Model of an ion on sidebands of two modes: bounds on ⟨σz⟩

A doublet (σz = ±1, σ₊ = σ₋† = |↑⟩⟨↓|) couples to untruncated oscillators a and b. In units of a's quantum,
H = a†a + 0.5b†b + σz + 0.4(a²σ₊ + a†²σ₋) + (b†σ₊ + bσ₋).
Enclose ⟨σz⟩ in the lowest of the states that H connects to |0,0,↑⟩ (no quanta in a, none in b).

Bounds are rounded outwards (lower ones down, upper ones up), and pivots are rounded down. Widths come from the printed numbers.

bσ₋ annihilates |0,0,↑⟩, and a†²σ₋ and b†σ₊ alternately generate |0,0,↑⟩, |2,0,↓⟩, |2,1,↑⟩, |4,1,↓⟩, |4,2,↑⟩, …. In this chain d(n) = ⟨n|H|n⟩ and β(n) = ⟨n−1|H|n⟩², counting sites from 0.
|2j,j,↑⟩: d(2j) = 2j + 0.5j + 1 = 2.5j + 1, β(2j) = j.
|2j+2,j,↓⟩: d(2j+1) = (2j+2) + 0.5j − 1 = 2.5j + 1, β(2j+1) = 0.16(2j+2)(2j+1).
Thus d = 1, 1, 3.5, 3.5, 6, 6, 8.5, 8.5, … and β = 0, 0.32, 1, 1.92, 2, 4.8, 3, 8.96, ….

The lowest state is a trial state for H + εσz, whose lowest level therefore obeys E(ε) ≤ E(0) + ε⟨σz⟩. So E(0) is needed from above, and E(±ε) from below. The state ψ = (72, −100, 38, −18, 5, −2) has Σψ² = 16981 and Σdψ² = 5184 + 10000 + 5054 + 1134 + 150 + 24 = 21546, and the links subtract 2(7200√0.32 + 3800√1 + 684√1.92 + 90√2 + 10√4.8) ≥ 17939.8, so ⟨H⟩ ≤ (21546 − 17939.8)/16981 ≤ 0.2124. Its own value of σz, (5184 − 10000 + 1444 − 324 + 25 − 4)/16981 ≈ −0.216, is no bound.

For ε = 0.05, d(2j) = 2.5j + 1.05 and d(2j+1) = 2.5j + 0.95. For any weight q > 0, a link can lower the energy by at most qψ(n)² + (β/q)ψ(n−1)², by a completed square. So H ≥ diag R, with R(n) = d(n) − q(n) − β(n+1)/q(n+1) and q(0) = 0. The weights q(2j) = 1.6j and q(2j+1) = 0.64(2j+2) give
R(2j) = 2.5j + 1.05 − 1.6j − 0.25(2j+1) = 0.4j + 0.8,
R(2j+1) = 2.5j + 0.95 − 0.64(2j+2) − 0.625 = 1.22j − 0.955.
Beyond site 5, R(n) ≥ R(6) = 2 ≥ x = 0.1997, so there the pivots of H − x, eliminated inwards by p(n) = d(n) − x − β(n+1)/p(n+1), are at least q(n). From q(6) = 4.8, rounding down:
p(5): 5.7503 − 3/4.8 → 5.1253
p(4): 5.8503 − 4.8/5.1253 → 4.9137
p(3): 3.2503 − 2/4.9137 → 2.8432
p(2): 3.3503 − 1.92/2.8432 → 2.675
p(1): 0.7503 − 1/2.675 → 0.3764
p(0): 0.8503 − 0.32/0.3764 → 0.0001
All are positive, so E(0.05) ≥ 0.1997.

For ε = −0.05, d(2j) = 2.5j + 0.95 and d(2j+1) = 2.5j + 1.05. The same q gives R(2j) = 0.4j + 0.7 and R(2j+1) = 1.22j − 0.855. Beyond site 5, R(n) ≥ R(6) = 1.9 ≥ x = 0.2214, and from q(6) = 4.8:
p(5): 5.8286 − 3/4.8 → 5.2036
p(4): 5.7286 − 4.8/5.2036 → 4.8061
p(3): 3.3286 − 2/4.8061 → 2.9124
p(2): 3.2286 − 1.92/2.9124 → 2.5693
p(1): 0.8286 − 1/2.5693 → 0.4393
p(0): 0.7286 − 0.32/0.4393 → 0.0001
So E(−0.05) ≥ 0.2214.

Hence ⟨σz⟩ ≥ (0.1997 − 0.2124)/0.05 = −0.254 and ⟨σz⟩ ≤ (0.2124 − 0.2214)/0.05 = −0.18. With more digits in the energies:
last site kept | ε | lower | upper | width/range of σz
2 | ±0.1 | −0.81 | 0.41 | 0.61
2 | ±0.01 | −5.7 | 5.3 | 5.5
2 | ±0.001 | −55 | 55 | 55
5 | ±0.1 | −0.28 | −0.15 | 0.065
5 | ±0.01 | −0.241 | −0.195 | 0.023
5 | ±0.001 | −0.39 | −0.05 | 0.17
11 | ±0.1 | −0.28 | −0.15 | 0.065
11 | ±0.01 | −0.225 | −0.211 | 0.0070
11 | ±0.001 | −0.2186 | −0.2173 | 6.5e-4

The curvature −E″(0) ≈ 1.2 adds about 1.2|ε| to the width at small ε, while errors in the energies are divided by |ε|. From the row with last site 11 and ε = ±0.001, −0.2186 ≤ ⟨σz⟩ ≤ −0.2173.